⁴⁸Ti in Elliott's model with pairing: Casimir bounds

⁴⁸Ti is modelled as two protons and six neutrons in the pf shell, a finite basis of ten oscillator orbitals, outside ⁴⁰Ca. In MeV,
H = −0.02 Q·Q − 0.4 P,
where Q = Σ √(16π/5) r²Y₂ is Elliott's quadrupole operator within the shell (oscillator length 1), and P is isovector pairing, which has the eigenvalue 10 on one fully coherent L = S = 0 pair. Bound the ground-state energy E.

Bounds are rounded outwards (lower ones down, upper ones up). Gaps come from the printed numbers.

E is at least the sum of the terms' separate minima, which group theory bounds. Q·Q = 4C − 3L(L + 1) ≤ 4C, with the SU(3) Casimir C = λ² + μ² + λμ + 3λ + 3μ. The orbital symmetry is a Young diagram of 8 boxes, with at most four columns (for the four spin–isospin states), the first two holding at least 6. Its greatest C comes from giving its rows to orbitals (n_z, n_x, n_y) in an extreme order, with λ = Σ(n_z − n_x) and μ = Σ(n_x − n_y). For [4 2 2],
4·(3,0,0) + 2·(2,1,0) + 2·(2,0,1) = (20, 2, 2), so (λ, μ) = (18, 0) and C = 378.
Another order gives 4·(3,0,0) + 2·(2,1,0) + 2·(1,2,0) = (18, 6, 0), so (λ, μ) = (12, 6) and C = 306.
The best eight of the 13 diagrams are:
diagram | quanta | (λ, μ) | C | −0.08 C
[4 2 2] | (20, 2, 2) | (18, 0) | 378 | −30.24
[4 2 1 1] | 4·(3,0,0) + 2·(2,1,0) + (2,0,1) + (1,2,0) = (19, 4, 1) | (15, 3) | 333 | −26.64
[3 3 2] | 3·(3,0,0) + 3·(2,1,0) + 2·(2,0,1) = (19, 3, 2) | (16, 1) | 324 | −25.92
[3 3 1 1] | 3·(3,0,0) + 3·(2,1,0) + (2,0,1) + (1,2,0) = (18, 5, 1) | (13, 4) | 288 | −23.04
[4 1 1 1 1] | 4·(3,0,0) + (2,1,0) + (2,0,1) + (1,2,0) + (1,1,1) = (18, 4, 2) | (14, 2) | 276 | −22.08
[3 2 2 1] | 3·(3,0,0) + 2·(2,1,0) + 2·(2,0,1) + (1,2,0) = (18, 4, 2) | (14, 2) | 276 | −22.08
[3 2 1 1 1] | 3·(3,0,0) + 2·(2,1,0) + (2,0,1) + (1,2,0) + (1,1,1) = (17, 5, 2) | (12, 3) | 234 | −18.72
[2 2 2 2] | 2·(3,0,0) + 2·(2,1,0) + 2·(2,0,1) + 2·(1,2,0) = (16, 6, 2) | (10, 4) | 198 | −15.84

The SO(5) quasi-spin Casimir gives P = (8 − v)(38 − v)/8 + [t(t + 1) − T(T + 1)]/2, when v nucleons of isospin t are unpaired. For T ≥ 2, its greatest values are 35 at (v, t, T) = (0, 0, 2), 28 at (0, 0, 4), 25 at (2, 1, 2), 22 at (2, 1, 3) and 21 at (2, 0, 3). Together, E ≥ −30.24 − 0.4·35 = −44.24 MeV.

The density-matrix conditions DQG (⟨O†O⟩ ≥ 0 for O quadratic in the nucleon operators) and T1, T2 (⟨O†O + OO†⟩ ≥ 0 for cubic O), averaged over isospin with ⟨T²⟩ ≥ 6, treat the terms together. The caps Q·Q ≤ 1512 and P ≤ 35 can be added to them. Gaps to the best upper bound are shares of the quadrupole energy's cap, 30.24 MeV, and the relaxations' means are uncertified.
method | bound | gap | ⟨Q·Q⟩ | ⟨P⟩ | time
separate minima | ≥ −44.24 | 33% | – | – | –
DQG | ≥ −46.10 | 39% | 1664.72 | 32.01 | 0.3 s
DQG, caps | ≥ −44.24 | 33% | 1512.00 | 35.00 | 0.3 s
DQG, T1, T2 | ≥ −40.17 | 20% | 1525.27 | 24.14 | 28 s
DQG, T1, T2, caps | ≥ −40.15 | 20% | 1512.00 | 24.75 | 29 s
Hartree–Fock | ≤ −30.15 | – | 1408.09 | 4.99 | 0.2 s
diagonalization | ≤ −34.21 | – | 1394.18 | 15.84 | 46 s

The DQG optimum exceeds Q·Q's cap by 152.72. Adding one cap alone raises its bound to −44.24 for Q·Q, and the other changes nothing to these digits. With T1 and T2, the optimum exceeds Q·Q's cap by 13.27. Bounding only the mean of T² admits states of lower isospin, for which these caps needn't hold. In the best trial state, the terms fall short of their caps by 0.02·(1512 − 1394.18) ≈ 2.36 MeV (Q·Q) and 0.4·(35 − 15.84) ≈ 7.66 MeV (P). In all, −40.15 ≤ E ≤ −34.21 MeV, with the lower bound from the row for DQG, T1, T2 and caps, whose own certificate isn't printed. Since no other term can pass its cap, the ground state has ⟨Q·Q⟩ ≥ (34.21 − 0.4·35)/0.02 ≥ 1010.